Bounds from concavity in the two-orbital Kanamori model on the chain at n = 2

Spin-½ electrons move on an infinite one-dimensional lattice. Each site i also has a second orbital, labelled i′. The bonds are j–(j+1). Each site has two bonds.

  H = Σ_bonds [−t T_ij − t′ T_i′j′] + Σ_sites [(U/2) q_i² + (U₂/2) q_i′² + U′ q_i q_i′ − J_H(2 S_i·S_i′ + (1/2) q_i q_i′ − P_ii′)],

with T_ij = Σ_σ (c†_iσ c_jσ + h.c.), q_i = n_i − 1, S_i the spin at i and P_ij = c†_i↑ c†_i↓ c_j↓ c_j↑ + h.c. Here t = 1, t′ = 0.5, U = 2, U₂ = 2, U′ = 1 and J_H = 0.5. There are n = 2 electrons per site, and e is the ground-state energy per site. What do energy bounds at other values of t′ prove about w = ⟨∂H/∂t′⟩ per site, in any ground state at t′ = 0.5?

Bounds on e and w are rounded outwards (lower ones down, upper ones up). Gaps come from the printed numbers.

Here w = −⟨T_i′j′⟩, averaged over equivalent terms. The ground state at t′ = 0.5 is a trial state at any other t′, so e(t′) ≤ e(0.5) + (t′ − 0.5)w. A lower bound at a larger t′ therefore limits w from below, and one at a smaller t′ from above.

Lower bounds come from Anderson's argument. In a symmetry-averaged state equivalent terms have equal means, so one cell of H has the same mean as any cluster operator h with the same total coefficient for each type of term. That mean is at least the lowest level of h over all particle numbers. The coefficients are optimized on the sites 0 1, and then on 0 1 2 3, there with T_ij and S_i·S_j allowed on further pairs, in 6 s a point. Upper bounds are from matrix-product states of bond dimension up to 56. The gap between the two is given relative to the energy that the upper bound gains over uncorrelated sites, filled at random so as to minimize just the on-site terms.

At t′ = 0.5, with sites numbered from 1 as listed, the coefficients on two sites round to
  h = −T_12 − 0.5 T_1′2′ + 0.5(P_11′ + P_22′)/2 − (S_1·S_1′ + S_2·S_2′)/2 + (q_1² + q_2²)/2 + (q_1′² + q_2′²)/2 + 0.75(q_1 q_1′ + q_2 q_2′)/2.
With 0, 1, 2, … electrons the lowest levels are about 2.75, 0.87, −0.57, −1.59, −2.230, −1.59, −0.57, 0.87, 2.75. The proved minimum gives e ≥ −2.2302 ≥ −2.231.

At t′ = 1, the coefficients on two sites round to
  h = −T_12 − T_1′2′ + 0.5(P_11′ + P_22′)/2 − (S_1·S_1′ + S_2·S_2′)/2 + (q_1² + q_2²)/2 + (q_1′² + q_2′²)/2 + 0.75(q_1 q_1′ + q_2 q_2′)/2.
The levels are about 2.75, 0.87, −0.88, −2.08, −3.164, −2.08, −0.88, 0.87, 2.75. The proved minimum gives e ≥ −3.1642 ≥ −3.165.

The table's other lower bounds, including all those on 4 sites, come from separate certificates that are not shown. Unless stated otherwise, what follows uses the better lower bound in each row.
t′ | lower bound, 2 sites | lower bound, 4 sites | upper bound | uncorrelated sites | gap
0 | −1.618 | −1.053 | – | – | –
0.125 | −1.677 | −1.076 | – | – | –
0.25 | −1.824 | −1.143 | −1.019 | −0.250 | 16%
0.375 | −2.016 | −1.249 | – | – | –
0.5 | −2.231 | −1.380 | −1.204 | −0.250 | 18%
0.75 | −2.689 | −1.682 | – | – | –
1 | −3.165 | −2.007 | −1.724 | −0.250 | 19%
1.5 | −4.137 | −2.683 | – | – | –
2 | −5.122 | −3.374 | – | – | –

The chords from t′ = 0.5 are:
  to 0: w ≤ (−1.204 + 1.053)/0.5 ≤ −0.302
  to 0.125: w ≤ (−1.204 + 1.076)/0.375 ≤ −0.341
  to 0.25: w ≤ (−1.204 + 1.143)/0.25 ≤ −0.244
  to 0.375: w ≤ (−1.204 + 1.249)/0.125 ≤ 0.360
  to 0.75: w ≥ (−1.682 + 1.204)/0.25 ≥ −1.912
  to 1: w ≥ (−2.007 + 1.204)/0.5 ≥ −1.606
  to 1.5: w ≥ (−2.683 + 1.204) ≥ −1.479
  to 2: w ≥ (−3.374 + 1.204)/1.5 ≥ −1.447
So −1.447 ≤ w ≤ −0.341, from t′ = 2 and 0.125. The trial state has −0.892 (uncertified). With two sites the range is −2.612 to 0.828. The short chord to 0.75 is not the best, and over so small a step the gap 0.176 amounts to 0.70 in w.

At t′ = 0.25 the best chords go to 1 and 0: w ≥ (−2.007 + 1.019)/0.75 ≥ −1.318 and w ≤ (−1.019 + 1.053)/0.25 ≤ 0.136, against −0.545 in the trial state.
At t′ = 1 the best chords go to 2 and 0.25: w ≥ (−3.374 + 1.724) ≥ −1.650 and w ≤ (−1.724 + 1.143)/0.75 ≤ −0.774, against −1.134 in the trial state.
These two ranges overlap, so they do not prove that w changes at all. Concavity also fills in the table: e(0.625) is at least the average of −1.380 and −1.682, so at least −1.531, and at most −1.204 + 0.125 × (−0.341) ≤ −1.246.